A biaxial molecular magnet of spin 7/2 in a field along its hard axis: bounds from sums of squares

A giant spin has the anisotropy D S_z² + E′(S_x² − S_y²), with D = −1 and E′ = 0.2, so that z is its easy axis and x its hard one. The Zeeman field is (4, 0, 0). On the 8 states of S = 7/2, with [S_x, S_y] = iS_z,
H = 0.2 S_x² − 0.2 S_y² − S_z² − 4 S_x.
Bound the lowest eigenvalue E.

Bounds are rounded outwards (lower ones down, upper ones up). Gaps and percentages come from the printed numbers, unless stated otherwise.

A coherent state along the unit vector n has ⟨S_x²⟩ = 10.5 n_x² + 1.75, so ⟨H⟩ = 2.1 n_x² − 2.1 n_y² − 10.5 n_z² − 14 n_x − 1.75. At n = (0.556, 0, √0.690864), E ≤ −16.1388. At the unrounded minimum the curvatures of ⟨H⟩/S are 4.800 and 4.978, so harmonic fluctuations would lower its −16.13889 by (√4.978 − √4.800)²/4, to −16.13930 (uncertified). With m the projection on the unrounded best n, the states m = 5/2 and 3/2 lie 4.89 and 8.89 above m = 7/2, and |⟨7/2|H|3/2⟩| ≈ 0.0679. Mixing m ≥ 3/2 gives E ≤ −16.13945 and m ≥ −1/2 gives E ≤ −16.13963.

Berezin–Lieb. H is an integral over coherent-state projectors, which resolve the identity, of a function found by S_x → 4.5 n_x and S_x² → 4.5·5 n_x² − 2.25. So E is at least that function's minimum on the sphere. The function is 4.5 n_x² − 4.5 n_y² − 22.5 n_z² − 18 n_x + 2.25. Adding 22.5 (n² − 1) and completing squares, E ≥ 2.25 − 22.5 − 9²/27 ≥ −23.2500.

Real squares. Adding 1 times the Casimir S_x² + S_y² + S_z² = 15.75 gives H + 15.75 = 1.2 S_x² + 0.8 S_y² − 4 S_x. Completing each square, E ≥ −15.75 − 2²/1.2 ≥ −19.0834. Equality would need the sharp values S_x ≈ 1.67 and S_y = 0, against ΔS_y ΔS_z ≥ |⟨S_x⟩|/2 ≈ 0.835.

Complex squares are positive too, and bring in the commutators:
A = 1.2032 S_x − 1.9747, A†A = 1.44769024 S_x² − 4.75191808 S_x + 3.89944009,
B = 0.0032 S_z − 0.0506 iS_y, B†B = 0.00256036 S_y² + 0.00001024 S_z² − 0.00016192 S_x.
With 1.0032 times the Casimir,
H + 15.8004 = 1.2032 S_x² + 0.8032 S_y² + 0.0032 S_z² − 4 S_x = A†A/1.2032 + B†B/0.0032 + r S_y² − 1.9747²/1.2032,
where r = 0.8032 − 0.0506²/0.0032 ≈ 0.0031 > 0. So E ≥ −15.8004 − 1.9747²/1.2032 ≥ −19.0413.

Diagonalization gives E ≤ −16.150687, which is about 0.0118 below the best coherent state's −16.13889. Gaps are shares of that 0.0118. The ground state's unrounded moments give ⟨A†A/1.2032⟩ ≈ 1.2, ⟨B†B/0.0032⟩ ≈ 1.7 and ⟨r S_y²⟩ ≈ 0.0067. The harmonic estimate is too high by 97%. The best sums of squares of polynomials of degree d in the spin give these bounds, beside the (uncertified) moments of their dual solutions. Each row has its own certificate, which isn't printed, so d = 1 can beat the rounded squares above.
d | operators | E ≥ | gap | ⟨S_x²⟩ | ⟨S_y²⟩ | ⟨S_z²⟩ | ⟨S_x⟩ | time
1 | 4 | −19.041131 | 24495% | 2.69 | 0.05 | 13.00 | 1.64 | 20 ms
2 | 9 | −16.153772 | 26% | 4.36 | 2.26 | 9.13 | 1.86 | 60 ms
3 | 16 | −16.150705 | 0.15% | 4.50 | 2.16 | 9.09 | 1.88 | 0.1 s
4 | 25 | −16.150688 | 0.0085% | 4.50 | 2.16 | 9.09 | 1.88 | 0.3 s
exact | – | −16.150688 | – | 4.50 | 2.16 | 9.09 | 1.88 | –

For other spins, with the linear terms multiplied by S/3.5, the energy, that scale and each method's gap are below. The row S = 7/2 uses the figures above, and the others unrounded ones.
S | E ≤ | scale | Berezin–Lieb | real squares | d = 1 | d = 2
7/2 | −16.1506 | 0.0118 | 60164% | 24854% | 24495% | 26%
7 | −63.3678 | 0.00885 | 148932% | 67403% | 66846% | 157%
14 | −251.3338 | 0.0252 | 100242% | 47583% | 47370% | 33%